Bose–Hubbard model on the pyrochlore lattice at filling 2

Each site of the infinite pyrochlore lattice (corner-sharing tetrahedra) holds any number of bosons, n = b†b. A site has 6 neighbours.
H = −Σ_⟨ij⟩ K_ij + Σ u_i, with K_ij = b_i†b_j + h.c. and u = 4n(n − 1).
Bound e, the lowest energy per site at mean density ⟨n⟩ = 2.

Bounds and percentage ranges are rounded outwards (lower ends down, upper ends up). Gaps and other percentages come from the printed numbers.

Anderson's bound writes H as a sum of overlapping cluster Hamiltonians h, each at least its lowest level. A chemical potential handles the density: replacing u by v = u − 5.1n shifts e by −10.2. Each h conserves N = Σ n, so small N can be diagonalized (levels at or near the minimum are rounded down, to certified floors). For the tail of large N, h is bounded by a sum of one-site floors, since ±K_ij ≤ n_i + n_j.
A bond has h = −K₁₂ + (1/6)(v₁ + v₂). On |2, 2⟩, |3, 1⟩, |4, 0⟩ (symmetrized) it is [−11/15, −2√3, 0; −2√3, 0.6, −2; 0, −2, 4.6]. For N = 0…5 the lowest levels are 0, −1.85, −3.142, −3.789, −3.7954, −3.149. For whole n the floor is (2/3)n² − (151/60)n ≥ n − 4.55 on each end, so h ≥ N − 9.1, which is at least −3.1 from N = 6 on. So e ≥ 10.2 + 3 × (−3.7954) ≥ −1.187.

For the star of bonds around a site, let h be 0.57u − 4.48n at the centre, plus the mean of 0.43u − 2.58n − 3K over its 6 neighbours. For N = 0…17 the lowest levels are 0, −4.822, −6.712, −8.098, −9.252, −10.245, −11.104, −11.844, −12.472, −12.991, −13.403, −13.711, −13.916, −14.019, −14.0213, −13.924, −13.727, −13.432, and none is below −13.039 from there to N = 23. For whole n the floor is 2.28n² − 9.76n ≥ 0.7n − 11.8 on the centre and (43/150)n² − (73/60)n ≥ 0.7n − 3.17 on each of 6 tips, so h ≥ 0.7N − 30.82, which is at least −14.02 from N = 24 on. The stars add up to H with u replaced by u − 7.06n, so e ≥ 14.12 − 14.0213 ≥ 0.098.

Trial states bound e from above. The best Gutzwiller product of one-site states that was found has probabilities P(0), P(1), … ≈ 0.026, 0.256, 0.456, 0.220, 0.039, 0.003, <0.001, … with |⟨b⟩| = 1.32. From its unrounded amplitudes, on-site energy 11.053 and hopping −10.516 give e ≤ 0.537. Products of clusters of 2 sites, holding 1/6 of the bonds, give 0.519. Those of 3 sites, holding 1/3 of the bonds, give 0.496. Those of 4 sites, holding 1/2 of the bonds, give 0.467.

In the table, a cluster's bonds first have equal weights within a class, each with its share of its ends. Then each u, n and bond gets its own weight. The chemical potential is optimized for every entry. Sectors up to the listed N are certified one by one, on symmetric states, which hold the lowest level by Perron–Frobenius. A star's rim is the bonds among its tips. A 4-clique is four mutually bonded sites. Gaps from the reweighted bounds to 0.467 are relative to T = 10.5, the size of the hopping energy in the cluster product.
clusters | sites | N ≤ | states in the largest sector | e ≥ (equal) | e ≥ (reweighted) | gap | seconds
bonds | 2 | 24 | 13 | −1.187 | −1.187 | 16% | 0.05
triangles | 3 | 10 | 14 | −0.546 | −0.546 | 9.6% | 0.03
4-cliques | 4 | 12 | 34 | −0.254 | −0.254 | 6.9% | 0.04
stars | 7 | 26 | 4542 | 0.087 | 0.098 | 3.5% | 2
stars with their rims | 7 | 26 | 22019 | 0.012 | 0.098 | 3.5% | 17

Once averaged over the lattice's symmetries, a state has the same ⟨n⟩, ⟨u⟩ and ⟨K⟩ throughout each class, and reweighting exploits that. The optimum of the equally weighted stars with their rims has these uncertified averages:
part | averages | its best share of the class's u or K
α: 1 site of degree 6 | ⟨n⟩ = 2.00, ⟨u⟩ = 10.90 | 0.57
β: 6 sites of degree 3 | ⟨n⟩ = 2.00, ⟨u⟩ = 10.72 | 0.43
6 bonds α–β | ⟨K⟩ = 3.54 | 1.00
6 bonds β–β | ⟨K⟩ = 3.63 | <0.01
After reweighting, ⟨u⟩ = 10.82 on sites and ⟨K⟩ = 3.57 on bonds. Leaving the weights of n, of u or of the bonds unoptimized gives 0.045, 0.025 or 0.015. With all weights free, also making equivalent sites agree on every P(n) up to n = 5 adds nothing visible. At the reweighted optimum (0.098) the 7-site cluster has N = 14, and P(n) ≈ 0.022, 0.248, 0.475, 0.220, 0.033, 0.002, <0.001, … on a site of degree 6, against 0.025, 0.254, 0.460, 0.221, 0.037, 0.003, <0.001, … in the cluster product. Thus 0.098 ≤ e ≤ 0.467, and the Gutzwiller bound is too high by 0.66% to 4.2% of T.

With the hopping scaled by s, using reweighted stars:
s | e ≥ | Gutzwiller e ≤ | its largest |⟨b⟩|
1/4 | 7.309 | 7.533 | 1.03
1/2 | 5.205 | 5.514 | 1.23
3/4 | 2.728 | 3.110 | 1.29
5/4 | −2.620 | −2.134 | 1.34
3/2 | −5.395 | −4.870 | 1.36
2 | −11.058 | −10.469 | 1.37
As e is concave in s, the true hopping energy at s = 1 is at least (−11.058 − 0.467)/1 = −11.525 and at most (0.467 − 5.205)/0.5 = −9.476.